Two strictly correlated electrons in a nanocrystal of 9 cubes

In continuous space, the density ρ is constant on unit cubes, listed with their lowest corners: A (1,0,0) 0.15, B (2,0,0) 0.1, C (3,0,0) 0.1, D (0,0,1) 0.2, E (1,0,1) 0.25, F (2,0,1) 0.2, G (1,1,1) 0.2, H (1,0,2) 0.55, J (1,1,2) 0.25. Pairs at distance d repel with w = 1/√(d² + 1). V is the least mean repulsion of any plan, a joint distribution of the 2 positions with density ρ.

Bounds on V are rounded outwards (lower ones down, upper ones up), and the constant κ is rounded up. Gaps come from the printed numbers.

With ∫rρ = (3.3, 1.45, 3.45) and ∫r²ρ = 15.20, the mean d² of a pair is at most about 2(15.20 − 24.9/2) = 5.50, which would need a fixed centre of mass. As w is falling and convex in d², V ≥ 0.392.

A plan on cell centres becomes a continuous one, with the same distances, when all particles slide together across their cells. This one gives V ≤ 0.491:
probability | cells | d² | repulsion, rounded
0.15 | AH | 4 | 0.447
0.1 | BH | 5 | 0.408
0.1 | CH | 8 | 0.333
0.2 | DF | 4 | 0.447
0.25 | EJ | 2 | 0.577
0.2 | GH | 2 | 0.577

For a lower bound, take any plan and round each coordinate up or down at random, independently and without bias, to a mesh of spacing h. That adds a variance of h²/6 on average, so if w″ ≤ κ the repulsion rises by at most κh²/6 for each pair and axis, or κh²/2 in all. Here w″ peaks at d² = 1.5, and κ = 0.203 suffices. Whatever the plan, each cell's weight goes equally to its corners, giving node occupations m. So for any potential u on the nodes, the rounded plan costs at least the mesh bound, Σmu + min(repulsion − Σu), minimized over all their configurations. For h = 1, with an optimal u rounded:
y = 0, z = 0, x = 1, 2, 3, 4: m = 0.01875, 0.03125, 0.025, 0.0125; u = 0.072, 0.102, 0.058, 0
y = 1, z = 0, x = 1, 2, 3, 4: m = 0.01875, 0.03125, 0.025, 0.0125; u = 0.102, 0.132, 0.075, 0.009
y = 0, z = 1, x = 0, 1, 2, 3, 4: m = 0.025, 0.075, 0.0875, 0.05, 0.0125; u = 0.072, 0.194, 0.211, 0.12, 0.03
y = 1, z = 1, x = 0, 1, 2, 3, 4: m = 0.025, 0.1, 0.1125, 0.05, 0.0125; u = 0.102, 0.224, 0.242, 0.15, 0.043
y = 2, z = 1, x = 1, 2: m = 0.025, 0.025; u = 0.111, 0.141
y = 0, z = 2, x = 0, 1, 2, 3: m = 0.025, 0.125, 0.125, 0.025; u = 0.102, 0.234, 0.273, 0.15
y = 1, z = 2, x = 0, 1, 2, 3: m = 0.025, 0.18125, 0.18125, 0.025; u = 0.141, 0.264, 0.312, 0.18
y = 2, z = 2, x = 1, 2: m = 0.05625, 0.05625; u = 0.141, 0.18
y = 0, z = 3, x = 1, 2: m = 0.06875, 0.06875; u = 0.143, 0.16
y = 1, z = 3, x = 1, 2: m = 0.1, 0.1; u = 0.173, 0.19
y = 2, z = 3, x = 1, 2: m = 0.03125, 0.03125; u = 0.111, 0.128
Rounded down, Σmu is 0.3864 and the minimum is −0.0071, with particles at (2, 1, 1) and (1, 0, 3).

Finer meshes, with upper bounds from sliding plans across cells of side h (the best of which stands for V in gap/V), give
h | nodes | mesh bound | κh²/2, rounded up | V ≥ | V ≤ | gap/V | time
1 | 36 | 0.379 | 0.102 | 0.277 | 0.491 | 49% | 0.02 s
1/2 | 159 | 0.416 | 0.026 | 0.390 | 0.446 | 13% | 0.06 s
1/3 | 424 | 0.4237 | 0.0113 | 0.4124 | 0.4362 | 5.5% | 0.3 s
1/4 | 885 | 0.4262 | 0.0064 | 0.4198 | 0.4337 | 3.2% | 1 s

Averages over the finest plan (uncertified):
one electron in | its partner's position | distance
A, around (1.5, 0.5, 0.5) | (1.6, 0.8, 2.6) | 2.2
B, around (2.5, 0.5, 0.5) | (1.3, 0.7, 2.4) | 2.4
C, around (3.5, 0.5, 0.5) | (1.3, 0.7, 2.0) | 2.7
D, around (0.5, 0.5, 1.5) | (2.2, 0.8, 2.0) | 2.0
E, around (1.5, 0.5, 1.5) | (1.9, 1.1, 2.2) | 2.0
F, around (2.5, 0.5, 1.5) | (0.9, 0.9, 2.0) | 2.1
G, around (1.5, 1.5, 1.5) | (1.6, 0.2, 2.3) | 1.9
H, around (1.5, 0.5, 2.5) | (1.8, 0.9, 0.9) | 2.1
J, around (1.5, 1.5, 2.5) | (1.6, 0.2, 1.3) | 2.0